Where are the electrons of Bi²¹⁺?

The bismuth ion Bi²¹⁺ has 62 electrons and a fixed nucleus, with H = Σᵢ(−½∇ᵢ² − 83/rᵢ) + W (continuum, nonrelativistic, atomic units), where W sums 1/rᵢⱼ over 1891 pairs. Let n count the electrons within R of the nucleus. Bound ⟨n⟩ in an exact ground state, of energy E, for R = 0.024, 0.084, 0.23, 0.42 and 0.9 bohr.

Bounds are rounded outwards (lower ones down, upper ones up). The gap and percentages come from the printed numbers.

The Hartree–Fock determinant [Kr] 4d¹⁰ 4f¹⁴ 5s² ¹S gives E ≤ −19930. So for any number t, a lower bound L on H + tn gives, in the ground state, t⟨n⟩ ≥ L − E ≥ L + 19930. Smearing the 62 electrons to Gaussians of width s lowers their repulsion, and their difference from a screening charge (charges q shaped like exp(−r²/a²)) has a positive Coulomb energy. Dropping that square gives Onsager's inequality W ≥ Σᵢu(rᵢ) − D, with u(r) = maxₛ[Σq erf(r/√(a² + s²))/r − 1/(√(2π)s)] and D = ΣΣqq′/√(π(a² + a′²)). That leaves independent electrons, whose lowest levels we add up. At t = 0, (q, a) = (1.8, 0.018), (6.6, 0.053), (17.2, 0.14), (35.9, 0.37) gives D ≤ 6648.40 (the unrounded sum of self-energies near 71.8, 328, 843, 1390 and cross terms near 239, 247, 197, 856, 715, 1761). At a few radii, with one term for each Gaussian and the smeared electron's self-energy last, adding the terms as rounded:

r | best s | u(r) | screened charge 83 − ru
0.01 | 0.012 | 88 + 136 + 138 + 109 − 33 = 438 | 78.6
0.03 | 0.018 | 54 + 121 + 135 + 109 − 22 = 397 | 71.1
0.1 | 0.038 | 18.0 + 64.0 + 115.3 + 106.3 − 10.5 = 293.1 | 53.7
0.3 | 0.089 | 6.0 + 22.0 + 56.7 + 88.0 − 4.5 = 168.2 | 32.5
1 | 0.37 | 1.80 + 6.60 + 17.19 + 35.65 − 1.08 = 60.16 | 22.8

Lower bounds on the filled levels of −½∇² − 83/r + u are 1s² −3023.20, 2s² −531.63, 2p⁶ −514.59, 3s² −143.44, 3p⁶ −135.01, 3d¹⁰ −118.90, 4s² −47.38, 4p⁶ −43.56, 4d¹⁰ −36.35, 4f¹⁴ −26.43, 5s² −21.82, so E ≥ −13616.42 − 6648.40 ≥ −20265. That gap, 335 or 1.7% of the upper bound's size, gets divided by t, so t can't be small, while a large t distorts the atom.

The term tn is a barrier of radius R for t > 0, which bounds the count from below, and a well for t < 0, which bounds it from above. The screening is refitted each time. The table has the best t tried from a round series, and, if that gives information, a smaller and a larger one.

R | t | L | count
0.024 | 700 | −18946 | ≥ 1.4
0.024 | 1500 | −17603 | ≥ 1.5
0.024 | 3000 | −15664 | ≥ 1.4
0.024 | −700 | −21728 | ≤ 2.6
0.024 | −1500 | −23607 | ≤ 2.5
0.024 | −3000 | −28012 | ≤ 2.7
0.084 | 150 | −18831 | ≥ 7.3
0.084 | 300 | −17551 | ≥ 7.9
0.084 | 700 | −15128 | ≥ 6.8
0.084 | −150 | −21867 | ≤ 13.0
0.084 | −300 | −23674 | ≤ 12.5
0.084 | −700 | −29629 | ≤ 13.9
0.23 | 50 | −18903 | ≥ 20.5
0.23 | 100 | −17673 | ≥ 22.5
0.23 | 200 | −15851 | ≥ 20.3
0.23 | −50 | −21778 | ≤ 37.0
0.23 | −100 | −23503 | ≤ 35.8
0.23 | −200 | −27566 | ≤ 38.2
0.42 | 20 | −19399 | ≥ 26.5
0.42 | 50 | −18315 | ≥ 32.3
0.42 | 100 | −16782 | ≥ 31.4
0.42 | −30 | −21772 | ≤ 61.4
0.42 | −70 | −23980 | ≤ 57.9
0.42 | −150 | −28732 | ≤ 58.7
0.9 | 20 | −19084 | ≥ 42.3
0.9 | 50 | −17659 | ≥ 45.4
0.9 | 100 | −16052 | ≥ 38.7
0.9 | −700 | −63642 | ≤ 62.5 (no information)

For the barrier of height 300 and radius 0.084, (q, a) = (1.9, 0.019), (4.7, 0.058), (18.4, 0.15), (36.4, 0.38) gives D ≤ 6109.15 and, per electron, the lower bounds 1s² −2766.61, 2s² −392.26, 2p⁶ −337.91, 3s² −120.44, 3p⁶ −110.45, 3d¹⁰ −109.45, 4s² −42.26, 4p⁶ −38.64, 4d¹⁰ −33.97, 4f¹⁴ −28.66, 5s² −20.35, so H + tn ≥ −11441.28 − 6109.15 ≥ −17551. Hence ⟨n⟩ ≥ (−17551 + 19930)/300 ≥ 7.9. Keeping the screening of t = 0 would give only 7.7.

For the well of depth 300 and radius 0.084, (q, a) = (1.9, 0.018), (11.2, 0.059), (13.9, 0.14), (34.4, 0.36) gives D ≤ 7339.97 and, per electron, the lower bounds 1s² −3276.15, 2p⁶ −730.70, 2s² −715.78, 3d¹⁰ −156.67, 3s² −156.40, 3p⁶ −146.82, 4s² −50.04, 4p⁶ −46.13, 4d¹⁰ −43.83, 4f¹⁴ −24.58, 5s² −22.70, so H + tn ≥ −16333.16 − 7339.97 ≥ −23674. Hence ⟨n⟩ ≤ (−23674 + 19930)/(−300) ≤ 12.5. Keeping the screening of t = 0 would give only 12.7.

Taking the best rows, and that the count lies between 0 and 62:

R | subshells with ⟨r⟩ < R | determinant's count | certified count | enclosed charge 83 − ⟨n⟩
0.024 | 1s | 2.0 | 1.5 to 2.5 | 80.5 to 81.5
0.084 | 1s 2s 2p | 10.0 | 7.9 to 12.5 | 70.5 to 75.1
0.23 | 1s 2s 2p 3s 3p 3d | 28.1 | 22.5 to 35.8 | 47.2 to 60.5
0.42 | 1s 2s 2p 3s 3p 3d 4s 4p 4d 4f | 45.6 | 32.3 to 57.9 | 25.1 to 50.7
0.9 | 1s 2s 2p 3s 3p 3d 4s 4p 4d 4f 5s | 61.0 | 45.4 to 62.0 | 21.0 to 37.6

The intervals span 50%, 46%, 47%, 56% and 27% of the determinant's counts. On average at most 16.6 electrons lie beyond 0.9 bohr.